Handy–Bessis bounds for the well 0.25x⁶ − 0.5x³ + x²

A particle on the whole line has H = p² + V, with V = 0.25x⁶ − 0.5x³ + x² and ħ = 2m = 1. Bound the lowest level, E₀.

Bounds, including derived ones, are rounded outwards (lower ones down, upper ones up). Widths come from the printed numbers.

The lowest state has no node, so μₜ = ∫xᵗψ dx are the moments of a positive measure. For a test function h, (H − E)h = R with
  R = −h″ + (0.25x⁶ − 0.5x³ + x² − E)h.
At E = E₀, ∫Rψ dx = 0. Taking h = xᵗ gives
  0.25μₜ₊₆ − 0.5μₜ₊₃ + μₜ₊₂ − Eμₜ − t(t − 1)μₜ₋₂ = 0
With μ₀ = 1, in terms of E, μ₁, μ₂, μ₃, μ₄ and μ₅,
  μ₆ = 4E − 4μ₂ + 2μ₃
  μ₇ = 4Eμ₁ − 4μ₃ + 2μ₄
  μ₈ = 8 + 4Eμ₂ − 4μ₄ + 2μ₅
  μ₉ = 8E + 24μ₁ − 8μ₂ + 4μ₃ + 4Eμ₃ − 4μ₅

Their Hankel matrix must be positive. For instance,
  μ₄μ₆ − μ₅² = 4Eμ₄ − 4μ₂μ₄ + 2μ₃μ₄ − μ₅² ≥ 0
  μ₆μ₈ − μ₇² = 32E − 32μ₂ + 16E²μ₂ + 16μ₃ − 16Eμ₄ + 8Eμ₅ − 16E²μ₁² + 32Eμ₁μ₃ − 16Eμ₁μ₄ − 16Eμ₂² + 8Eμ₂μ₃ + 16μ₂μ₄ − 8μ₂μ₅ − 16μ₃² + 8μ₃μ₄ + 4μ₃μ₅ − 4μ₄² ≥ 0
Where that fails, some h has R > 0, which the integral above forbids at E₀. At E = 0.9,
  h = x⁴ − 0.4x³ − 7x² + 1.4x + 15
  h″ = 12x² − 2.4x − 14
  R = 0.25x¹⁰ − 0.1x⁹ − 1.75x⁸ − 0.15x⁷ + 4.95x⁶ + 3.1x⁵ − 8.6x⁴ − 5.74x³ + 9.3x² + 1.14x + 0.5
R is positive, with minimum 0.47 at x ≈ −0.0585. As h > 0 too, the local energy E + R/h exceeds E, and E₀ > 0.9 (Barta).
At E = 1.28,
  h = x⁶ − 0.6x⁵ − 14x⁴ + 6x³ + 68x² − 16x − 112.3
  h″ = 30x⁴ − 12x³ − 168x² + 36x + 136
  R = 0.25x¹² − 0.15x¹¹ − 3.5x¹⁰ + x⁹ + 18.3x⁸ + 2.4x⁷ − 46.355x⁶ − 27.232x⁵ + 63.92x⁴ + 44.47x³ − 31.34x² − 15.52x + 7.744
R is positive, with minimum 0.19 at x ≈ 0.479. Here h changes sign at x ≈ −1.79 and 2.20. Kept only where h < 0, so that hR < 0, the test function is a trial state of energy below E, so E₀ < 1.28.
The table has the best bounds found as more moments are used, each with an exactly checked h. Diagonalization guides the search for E. The interval's width is relative to the first excitation energy, E₁ − E₀ ≈ 2.77.

moments up to | matrix size | E₀ | width | seconds
x⁶ | 4 | ≥ −0.1 | — | 0.01
x⁸ | 5 | ≥ −0.1 | — | 0.02
x¹⁰ | 6 | ≥ 0.97 | — | 0.03
x¹² | 7 | [0.99, 1.25] | 0.094 | 0.04
x¹⁴ | 8 | [1.11, 1.23] | 0.043 | 0.05
x¹⁶ | 9 | [1.136, 1.191] | 0.020 | 0.05
x²⁰ | 11 | [1.160, 1.1697] | 0.0035 | 0.06
x²⁴ | 13 | [1.16793, 1.16856] | 2.3×10⁻⁴ | 0.1
x²⁸ | 15 | [1.16811, 1.168228] | 4.3×10⁻⁵ | 0.2
x³² | 17 | [1.168168, 1.1681858] | 6.4×10⁻⁶ | 0.2
x⁴⁰ | 21 | [1.16818141, 1.16818168] | 9.7×10⁻⁸ | 0.5

Any positive factor may multiply both the measure and the test function, which changes the recursion. With moments up to x¹², and factors scaled to the diagonalized state's size:

factor | E₀ | width
exp(−0.3x²) | [1.10, 1.28] | 0.065
exp(−0.7x²) | [1.08, 1.201] | 0.044
exp(−2x²) | [−1.4, 1.59] | 1.1
exp(−0.14x⁴) | ≤ 2.7 | —
exp(−0.3x⁴) | ≤ 1.55 | —
exp(−x⁴) | ≤ 1.9 | —

With the factor exp(−0.7x²),
  R = −h″ + 2.8xh′ + (0.25x⁶ − 0.5x³ − 0.96x² + 1.4 − E)h
  0.25μₜ₊₆ − 0.5μₜ₊₃ − 0.96μₜ₊₂ + [1.4(2t + 1) − E]μₜ − t(t − 1)μₜ₋₂ = 0
At E = 1.15,
  h = x⁸ − x⁷ − 6x⁶ − x⁵ − 4x⁴ + 19x³ + 34.4x² + 37x + 284
  h′ = 8x⁷ − 7x⁶ − 36x⁵ − 5x⁴ − 16x³ + 57x² + 68.8x + 37
  h″ = 56x⁶ − 42x⁵ − 180x⁴ − 20x³ − 48x² + 114x + 68.8
  R = 0.25x¹⁴ − 0.25x¹³ − 1.5x¹² − 0.75x¹¹ − 1.46x¹⁰ + 8.71x⁹ + 37.51x⁸ − 7.64x⁷ − 92.96x⁶ − 7.69x⁵ + 82.676x⁴ + 6.83x³ − 23.4x² − 1.15x + 2.2
R is positive, with minimum 0.075 at x ≈ 0.433. Also h > 0, so E₀ > 1.15.
At E = 1.21,
  h = x⁶ + x⁵ + 3x⁴ − 5.4x³ − 8x² − 10x − 80
  h′ = 6x⁵ + 5x⁴ + 12x³ − 16.2x² − 16x − 10
  h″ = 30x⁴ + 20x³ + 36x² − 32.4x − 16
  R = 0.25x¹² + 0.25x¹¹ + 0.75x¹⁰ − 1.85x⁹ − 3.46x⁸ − 4.96x⁷ − 3.19x⁶ + 23.374x⁵ + 16.85x⁴ − 16.786x³ − 5.52x² + 2.5x + 0.8
R is positive, with minimum 0.081 at x ≈ −0.317. Here h changes sign at x ≈ −1.86 and 2.10, so E₀ < 1.21.

moments up to | E₀ with this factor | width | seconds
x⁶ | ≥ −0.2 | — | 0.02
x⁸ | [0.94, 1.8] | 0.31 | 0.03
x¹⁰ | [1.03, 1.28] | 0.090 | 0.04
x¹² | [1.08, 1.201] | 0.044 | 0.04
x¹⁴ | [1.153, 1.197] | 0.016 | 0.05
x¹⁶ | [1.1644, 1.178] | 0.0049 | 0.06
x²⁰ | [1.1671, 1.16862] | 5.5×10⁻⁴ | 0.09
x²⁴ | [1.16812, 1.16829] | 6.1×10⁻⁵ | 0.1
x²⁸ | [1.168171, 1.168194] | 8.3×10⁻⁶ | 0.2
x³² | [1.1681798, 1.1681825] | 9.7×10⁻⁷ | 0.2
x⁴⁰ | [1.16818155, 1.16818160] | 1.8×10⁻⁸ | 0.4

Perturbation theory about the oscillator 1.96x², whose lowest state is exp(−0.7x²), multiplies that state by 1 + h₁ + h₂ + …, with
  h₁ = (42000x + 28323x² + 19600x³ − 13125x⁴ − 4900x⁶)/329280
Its partial sums, of the terms as rounded, compare with the best bounds on E₀ as follows.

order | energy term | sum | (sum − nearer bound)/(E₁ − E₀)
0 and 1 | 67391/54880 ≈ 1.2280 | 1.2280 | 0.022
2 | ≈ −0.1231 | 1.1049 | −0.023
3 | ≈ 0.3192 | 1.4241 | 0.092
4 | ≈ −1.8818 | −0.4577 | −0.59
5 | ≈ 17.3695 | 16.9118 | 5.7
6 | ≈ −233.4653 | −216.5535 | −79

Let E* be the lowest level for V = 0.25x⁶ − 0.5x³ + 0.5x². With test functions exp(−0.7x²) h,
  R = −h″ + 2.8xh′ + (0.25x⁶ − 0.5x³ − 1.46x² + 1.4 − E)h
  0.25μₜ₊₆ − 0.5μₜ₊₃ − 1.46μₜ₊₂ + [1.4(2t + 1) − E]μₜ − t(t − 1)μₜ₋₂ = 0
  μ₆ = −5.6 + 4E + 5.84μ₂ + 2μ₃
  μ₇ = −16.8μ₁ + 4Eμ₁ + 5.84μ₃ + 2μ₄
  μ₈ = 8 − 28μ₂ + 4Eμ₂ + 5.84μ₄ + 2μ₅
At E = 0.8,
  h = x⁴ + 10x³ + 30x² + 20x + 104
  h′ = 4x³ + 30x² + 60x + 20
  h″ = 12x² + 60x + 60
  R = 0.25x¹⁰ + 2.5x⁹ + 7.5x⁸ + 4.5x⁷ + 19.54x⁶ − 29.6x⁵ − 42x⁴ + 8.8x³ + 22.16x² + 8x + 2.4
R is positive, with minimum 1.4 at x ≈ −0.565. Also h > 0, so E* > 0.8.
At E = 1.2,
  h = x⁴ − 0.3x³ − 2x² − x − 12
  h′ = 4x³ − 0.9x² − 4x − 1
  h″ = 12x² − 1.8x − 4
  R = 0.25x¹⁰ − 0.075x⁹ − 0.5x⁸ − 0.75x⁷ − 4.31x⁶ + 1.438x⁵ + 14.82x⁴ + 4.88x³ − 6.08x² − 1.2x + 1.6
R is positive, with minimum 0.64 at x ≈ −0.688. Here h changes sign at x ≈ −1.99 and 2.32, so E* < 1.2.
Moments up to x⁴⁰ put E* in [0.97046642, 0.97046649], and E* − E₀ in [−0.19771518, −0.19771506].